A three-state model of the spin population of Cl in triplet SCl⁺, bounded by hand

SCl⁺ has a bond of 1.89 Å, with z pointing from S to Cl. Take the Coulomb Hamiltonian Ĥ of 12 electrons (20 more are frozen) in 8 orbitals: 7σ² 8σ² 9σ² 3π⁴ 4π² of Hartree–Fock (ROHF) in cc-pVTZ, and the virtual combination closest to the STO-3G space. A is the spin population of Cl, n↑ − n↓ on that atom for the largest S_z. Atomic orbitals are the valence STO-3G functions, projected on the active orbitals and Löwdin-orthogonalized.

Keep only the ROHF determinant Φ and the normalized parts 9σ 3π → 4π 10σ of ĤΦ and 3π → 4π of AΦ. In that order, rounding defines a finite model. With rows separated by semicolons, the energy above Φ's, in 0.01 Eh, is
H = [0, 11, 0; 11, 88, 18; 0, 18, 29],
and A = 0.2535 + 0.01B, with
B = [0, 0, 47; 0, 75, −1; 47, −1, 75].
Enclose ⟨B⟩ in the lowest eigenvector ψ of H, whose eigenvalue is E₀. Bounds are rounded outwards.

The bounds on s² and 2sΔ, and the second proof's energy U, are rounded up before they are used. Widths and the percentage come from the printed numbers.

Without its first row and column, H has Gershgorin discs that start at 88 − 18 = 70 and 29 − 18 = 11. By interlacing, its second eigenvalue is at least β = 11. The discs of B give −47 ≤ B ≤ 123. A trial vector with mean energy U and variance σ² is within an angle of ψ whose sine s obeys s² ≤ σ²/(σ² + (β − U)²). If B has mean b and variance Δ² in it, splitting ψ along and across it gives b − 2sΔ − s²(b + 47) ≤ ⟨B⟩ ≤ b + 2sΔ + s²(123 − b).

Φ itself has U = b = 0, σ² = 11² = 121 and Δ² = 47² = 2209. So s² ≤ 121/(121 + 11²) ≈ 0.500, 2sΔ ≤ 66.5, and ⟨B⟩ lies in [−90, 128].

First-order perturbation theory gives (1, −11/88, 0/29), and 20 times that rounds to v = (20, −2, 0). Then v·v = 404, Hv = (−22, 44, −36) and Bv = (0, −150, 942), so U = −528/404 ≈ −1.30693, σ² = 3716/404 − U² ≈ 7.4900, b = 300/404 ≈ 0.743 and Δ² = 909864/404 − b² ≈ 2252. So s² ≤ 7.4900/(7.4900 + 12.307²) ≈ 0.0472, 2sΔ ≤ 20.7, and ⟨B⟩ lies in [−23, 28].

Correcting each entry but the first by its residual over H_ii − U gives (20, −2 − 41.4/89.3, 36/30.3), and 5 times that rounds to v = (100, −12, 6). Then v·v = 10180, Hv = (−132, 152, −42) and Bv = (282, −906, 5162), so U = −15276/10180 ≈ −1.50059, σ² = 42292/10180 − U² ≈ 1.9027, b = 70044/10180 ≈ 6.881 and Δ² = 27546604/10180 − b² ≈ 2659. So s² ≤ 1.9027/(1.9027 + 12.501²) ≈ 0.0121, 2sΔ ≤ 11.4, and ⟨B⟩ lies in [−6, 20].

Correcting each entry but the first by its residual over H_ii − U gives (100, −12 − 134/89.5, 6 + 33/30.5), and 5 times that rounds to v = (500, −67, 35). Then v·v = 255714, Hv = (−737, 234, −191) and Bv = (1645, −5060, 26192), so U = −390863/255714 ≈ −1.528516, σ² = 634406/255714 − U² ≈ 0.14456, b = 2078240/255714 ≈ 8.127 and Δ² = 714330489/255714 − b² ≈ 2727. So s² ≤ 0.14456/(0.14456 + 12.529²) ≈ 0.000921, 2sΔ ≤ 3.17, and ⟨B⟩ lies in [4.9, 11.5].

A second proof needs no gap. If H + λB − L is positive, its mean in ψ gives λ⟨B⟩ ≥ L − E₀ ≥ L − U, with U = −1.5285 from the last v. Each L is just under the lowest eigenvalue of H + λB, found numerically, at the best of 12 round λ of each sign. For λ = 0.005 and L = −1.4886 that matrix is [1.4886, 11, 0.235; 11, 89.8636, 17.995; 0.235, 17.995, 30.8636]. Eliminating from the last row up, exactly but shown rounded, leaves [1.48681, 10.86298; 10.86298, 79.37163], and finally 1.48681 − 10.86298²/79.37163 ≈ 8×10⁻⁵. All pivots are positive, so ⟨B⟩ ≥ (−1.4886 + 1.5285)/0.005 = 7.98.

For λ = −0.005 and L = −1.5833 that matrix is [1.5833, 11, −0.235; 11, 89.2083, 18.005; −0.235, 18.005, 30.2083]. Eliminating from the last row up, exactly but shown rounded, leaves [1.58147, 11.14007; 11.14007, 78.47681], and finally 1.58147 − 11.14007²/78.47681 ≈ 0.0001. All pivots are positive, so ⟨B⟩ ≤ (−1.5833 + 1.5285)/(−0.005) = 10.96.

The second proof's interval is 2.2 times narrower than the first proof's best. Together they put ⟨B⟩ in [7.98, 10.96], and this model's ⟨A⟩ in [0.3333, 0.3631]. Diagonalization (uncertified) gives E₀ = −1.5332, a second eigenvalue of 24.3 against β = 11, and ⟨B⟩ = 9.462, of whose size the width is 31%. With all ³A₂ states of these orbitals, ⟨A⟩ would be 0.324; the bounds cover neither the truncation nor the rounding.